Ising model on the centred square lattice, with J₁, J₂, W₁, W₂ and h

The infinite centred square lattice consists of the integer points (x, y), of type A where x + y is even and B where it is odd, with metric R² = x² + y². Each site has a spin σ = ±1, and H = Σ J σᵢσⱼ + Σ W σᵢσⱼσₖ − Σ h σᵢ, counting each pair once, with couplings labelled by symmetry class. W₁ acts on every image of the right triangle (0,0), (1,0), (0,1) (2 per site). W₂ acts on every image of the right triangle (0,0), (1,0), (1,1) (2 per site).

class | R² | example | pairs per site
1 | 1 | (0,0) to (1,0), A–B | 2
2 | 2 | (0,0) to (1,1), A–A | 1

Bound the ground-state energy per site, E₀, for (J₁, J₂, W₁, W₂, h) = (−6, 1, −1, 1, 1), (3, 1, 1, 1, 10) and (3, 1, 1, −1, 1).

With spatial averages M = ⟨σ⟩, C = ⟨σᵢσⱼ⟩ and T = ⟨σᵢσⱼσₖ⟩, the energy per site is E = 2J₁C₁ + J₂C₂ + 2W₁T₁ + 2W₂T₂ − (1/2)hM_A − (1/2)hM_B. An inequality that holds in every state of a small cluster can be averaged over all the cluster's symmetry images. That makes it a linear constraint on these moments in any configuration, periodic or not. Below, a, b, c, … are the values on a cluster's sites, in order, and brackets give the classes of their pairs. Each step adds a constraint that the last optimum violates, and minimizes E again. The steps were picked from a wider search, with the final certificate known.

For (−6, 1, −1, 1, 1), E = −(1/2)M_A − (1/2)M_B − 12C₁ + C₂ − 2T₁ + 2T₂. Term by term, E ≥ −18 at the moments (M_A, M_B, C₁, C₂, T₁, T₂) = (1, 1, 1, −1, 1, −1).
On the pair a (0,0), b (1,1) [types AA; in class 2], L₁ = ⟨(1−a)(1−b)⟩ = 1 − 2M_A + C₂ ≥ 0. It was −2 at the last optimum; now linear programming gives E ≥ −35/2 at (0, 1, 1, −1, 1, −1).
On (0,0), (1,0) [types AB; in class 1], L₂ = ⟨(1+a)(1−b)⟩ = 1 + M_A − M_B − C₁ ≥ 0. It was −1; now E ≥ −17 at (0, 0, 1, −1, 1, −1).
On the right triangle a (0,0), b (1,0), c (1,1) [types ABA; ab, bc in class 1; ac in 2], ⟨(a−b+c)²⟩ = 3 − 4C₁ + 2C₂ ≥ 1, as the sum is odd, so L₃ = 1 − 2C₁ + C₂ ≥ 0. It was −2; now E ≥ −16 at (1, 1, 1, 1, 1, −1).
On (0,0), (1,0), (1,1) [types ABA; ac in class 2; abc in T₂], ⟨(1−a)(1−b)(1+c) + (1+a)(1−b)(1−c)⟩ = 2 − 2M_B − 2C₂ + 2T₂, so L₄ = 1 − M_B − C₂ + T₂ ≥ 0. It was −2; now E ≥ −15 at (1, −1, 1, 1, 1, −1).
On (0,0), (1,0), (0,1) [types ABB], add these lines, whose means follow the arrows:
  b + c → 2M_B
  −(ab + ac) → −2C₁
  −2abc → −2T₁
Over 2³ states the least sum is −2, so L₅ = 1 + M_B − C₁ − T₁ ≥ 0. It was −2; now E ≥ −12 at (1, 1, 1, 1, 1, 1).
The certificate is E + 12 = (1/4)L₁ + (11/4)L₃ + 2L₄ + (3/2)L₅ + 5(1 − C₁) + (1/2)(1 − T₁), in which no term is negative. From above, a search of periodic cells suggests σ = +1 everywhere. Per cell 0 of 4 and 0 of 2 pairs are antiparallel, which matches the optimum, so E₀ = −12.
Relative to the ordering energy (a uniformly random configuration’s energy minus this one’s), 12, the gap went 50%, 46%, 42%, 33%, 25%, 0, and dropping one constraint reopens it to 28% (L₃), 33% (L₄) or 25% (L₅). Dropping just L₁ costs nothing. For general couplings the multipliers are h/4 on L₁, (4J₂ + 8W₂ − h)/4 on L₃, 2W₂ on L₄, (4W₂ − h)/2 on L₅, h − 2J₁ − 2J₂ − 6W₂ on (1 − C₁) and (h − 4W₁ − 4W₂)/2 on (1 − T₁). Varying J₂ alone, the proof holds for −7/4 ≤ J₂ ≤ 7/2.

For (3, 1, 1, 1, 10), E = −5M_A − 5M_B + 6C₁ + C₂ + 2T₁ + 2T₂. With L₁ to L₅, E ≥ −16 at (0, 1, −1, −1, −1, −1).
On the sites of L₂, L₆ = ⟨(1−a)(1−b)⟩ = 1 − M_A − M_B + C₁ ≥ 0. It was −1; now E ≥ −11 at (0, 0, −1, −1, −1, −1).
On the sites of L₃, (a+b+c)² ≥ 1 gives L₇ = 1 + 2C₁ + C₂ ≥ 0. It was −2; now E ≥ −10 at (0, 1, 0, −1, −1, −1).
On the sites of L₅, add:
  −(b + c) → −2M_B
  −(ab + ac) → −2C₁
  2abc → 2T₁
Over 2³ states the least sum is −2, so L₈ = 1 − M_B − C₁ + T₁ ≥ 0. It was −1; now E ≥ −29/3 at (1/3, 1/3, −1/3, −1/3, −1, −1).
On the square a (0,0), b (1,0), c (0,1), d (1,1) [types ABBA], add:
  b + c → 2M_B
  ab + ac + bd + cd → 4C₁
  2ad → 2C₂
  2(abc + bcd) → 4T₁
  abd + acd → 2T₂
Over 2⁴ states the least sum is −2, so L₉ = 1 + M_B + 2C₁ + C₂ + 2T₁ + T₂ ≥ 0. It was −8/3; now E ≥ −8 at (0, 1, 0, −1, 0, −1).
The certificate is E + 8 = (3/4)L₁ + (11/8)L₄ + (7/2)L₆ + L₇ + (3/4)L₈ + (5/8)L₉. Take σ = −1 only at (0,0), with periods (2,0), (0,2) (4-site √2×√2 cell). Per cell 4 of 8 and 4 of 4 pairs are antiparallel, which matches the optimum, so E₀ = −8.
Relative to the ordering energy, 8, the gap went 100%, 38%, 25%, 21%, 0, and dropping one constraint reopens it to 88% (L₆) or 21% (L₉). Dropping just L₁, L₄, L₇ or L₈ costs nothing. As C₂ = −1 + (1/2)L₁ + (1/4)L₄ − L₆ + L₇ + (1/2)L₈ − (1/4)L₉, and C₂ ≥ −1 always, any configuration within ε of E₀ has −1 ≤ C₂ ≤ −1 + ε.

For (3, 1, 1, −1, 1), E = −(1/2)M_A − (1/2)M_B + 6C₁ + C₂ + 2T₁ − 2T₂. With L₁ to L₉, E ≥ −9 at (−1, 1, −1, 1, −1, 1).
The certificate is E + 9 = (1/2)L₆ + L₇ + (7/2)(1 + C₁) + 2(1 + T₁) + 2(1 − T₂). Take σ = −1 on type A and σ = +1 on type B. Per cell 4 of 4 and 0 of 2 pairs are antiparallel, which matches the optimum, so E₀ = −9.
Relative to the ordering energy, 9, dropping one constraint reopens the gap to 11% (L₆). Dropping just L₇ costs nothing. For general couplings the multipliers are h/2 on L₆, J₂ on L₇, 0 on L₉, (4J₁ − 4J₂ − h)/2 on (1 + C₁), 2W₁ on (1 + T₁) and −2W₂ on (1 − T₂). Varying h alone, the proof holds for 0 ≤ h ≤ 8.

The searches whose results were kept took 0.7 s.